Is Seidl's plan optimal for three electrons with a softened Coulomb repulsion?

On a continuous line, the unit cells from x = 0 to 6 have constant densities ρ = A 0.3, B 0.3, C 0.9, D 0.7, E 0.2, F 0.6. Pairs at distance d repel with w = 1/√(d² + 4). V is the least mean repulsion of any plan, a joint distribution of the 3 positions with density ρ.

Bounds on V are rounded outwards (lower ones down, upper ones up), and percentages come from the printed numbers. Numbers after “at least” are rounded down, and those after “within” up, as is the constant κ.

With ∫xρ = 9.5 and ∫x²ρ = 37.40, the mean d² of a pair is at most (37.40 − 90.25/3) ≈ 7.32, which would need a fixed centre of mass. As w is falling and convex in d², V ≥ 0.891.

The running totals of ρ are 0.3, 0.6, 1.5, 2.2, 2.4, 3. Seidl's plan puts particles where they reach t, t + 1 and t + 2, for t uniform in (0, 1), moving linearly through
t | positions | repulsion, at the unrounded positions
0 | 0, 2.44, 3.71 | 0.976
0.2 | 0.67, 2.67, 4 | 1.027
0.3 | 1, 2.78, 4.5 | 1.001
0.4 | 1.33, 2.89, 5 | 0.978
0.5 | 1.67, 3, 5.17 | 1.003
0.6 | 2, 3.14, 5.33 | 1.029
1 | 2.44, 3.71, 6 | 0.996
Integrating over t gives V ≤ 1.005993. The plan would be optimal if w were convex in d, but w is concave below d ≈ 1.41. The tangent at d = 2.55 stays under w down to 0, and using it on that stretch makes w convex and gives V ≥ 0.987411. The two differ because neighbours come within 1.15.

A plan on cell centres becomes a continuous one, with the same distances, when all particles slide together across their cells. This one gives V ≤ 1.020:
probability | cells | d | repulsion, rounded
0.1 | ACE | 2, 4, 2 | 0.354 + 0.224 + 0.354 = 0.932
0.2 | ADD | 3, 3, 0 | 0.277 + 0.277 + 0.500 = 1.054
0.1 | BDE | 2, 3, 1 | 0.354 + 0.277 + 0.447 = 1.078
0.2 | BDF | 2, 4, 2 | 0.354 + 0.224 + 0.354 = 0.932
0.4 | CCF | 0, 3, 3 | 0.500 + 0.277 + 0.277 = 1.054

For a lower bound, take any plan and round each coordinate up or down at random, independently and without bias, to a mesh of spacing h. That adds a variance of h²/6 on average, so if w″ ≤ κ the repulsion rises by at most κh²/6 for each pair, or κh²/2 in all. Here w″ peaks at d² = 6, and κ = 0.0253 suffices. Whatever the plan, each cell's weight goes equally to its ends, giving node occupations m. So for any potential u on the nodes, the rounded plan costs at least the mesh bound, Σmu + min(repulsion − Σu), minimized over all their configurations. For h = 1, with an optimal u rounded:
x = 0, 1, 2, 3, 4, 5, 6: m = 0.15, 0.3, 0.6, 0.8, 0.45, 0.4, 0.3; u = 0, 0.13, 0.277, 0.301, 0.277, 0.13, 0
Rounded down, Σmu is 0.6226 and the minimum is 0.3697, with particles at 1, 3 and 5.

Finer meshes, with upper bounds from sliding plans across cells of side h (the best of which stands for V in gap/V), give
h | nodes | mesh bound | κh²/2, rounded up | V ≥ | V ≤ | gap/V | time
1 | 7 | 0.992 | 0.013 | 0.979 | 1.020 | 4.1% | 0.01 s
1/2 | 13 | 0.9999 | 0.0032 | 0.9967 | 1.0081 | 1.1% | 0.01 s
1/4 | 25 | 1.00286 | 0.00080 | 1.00206 | 1.00454 | 0.25% | 0.01 s
1/8 | 49 | 1.00328 | 0.00020 | 1.00308 | 1.00369 | 0.061% | 0.04 s
1/16 | 97 | 1.003395 | 0.000050 | 1.003345 | 1.003499 | 0.015% | 0.2 s
1/32 | 193 | 1.003425 | 0.000013 | 1.003412 | 1.003459 | 0.0047% | 1 s

In the finest mesh plan, particles can coincide, and the centre of mass has variance 0.27, against 0.37 in Seidl's. A particle's mean distance to its nearest neighbour, by its cell, is (uncertified)
cell | A | B | C | D | E | F
Seidl's plan | 2.11 | 1.45 | 1.34 | 1.24 | 1.72 | 2.21
mesh plan | 2.42 | 1.66 | 0.92 | 1.09 | 1.62 | 2.42

The best of these bounds are 1.003412 ≤ V ≤ 1.003459, so Seidl's plan is too high by at least 0.25%. Changing the range in w = 1/√(d² + s), and taking the better of the mesh h = 1/16 and the bounds from Seidl's plan:
s | V ≥ | V ≤ | Seidl's plan | which is
0.25 | 1.4495 | 1.4496 | 1.4496 | optimal, as the tangent at d = 0.64 leaves w unchanged at all its distances
1 | 1.30187 | 1.30220 | 1.30220 | within 0.026%, but not proved optimal
9 | 0.7845 | 0.7846 | 0.7930 | too high by at least 1.0%
36 | 0.46019 | 0.46022 | 0.46367 | too high by at least 0.74%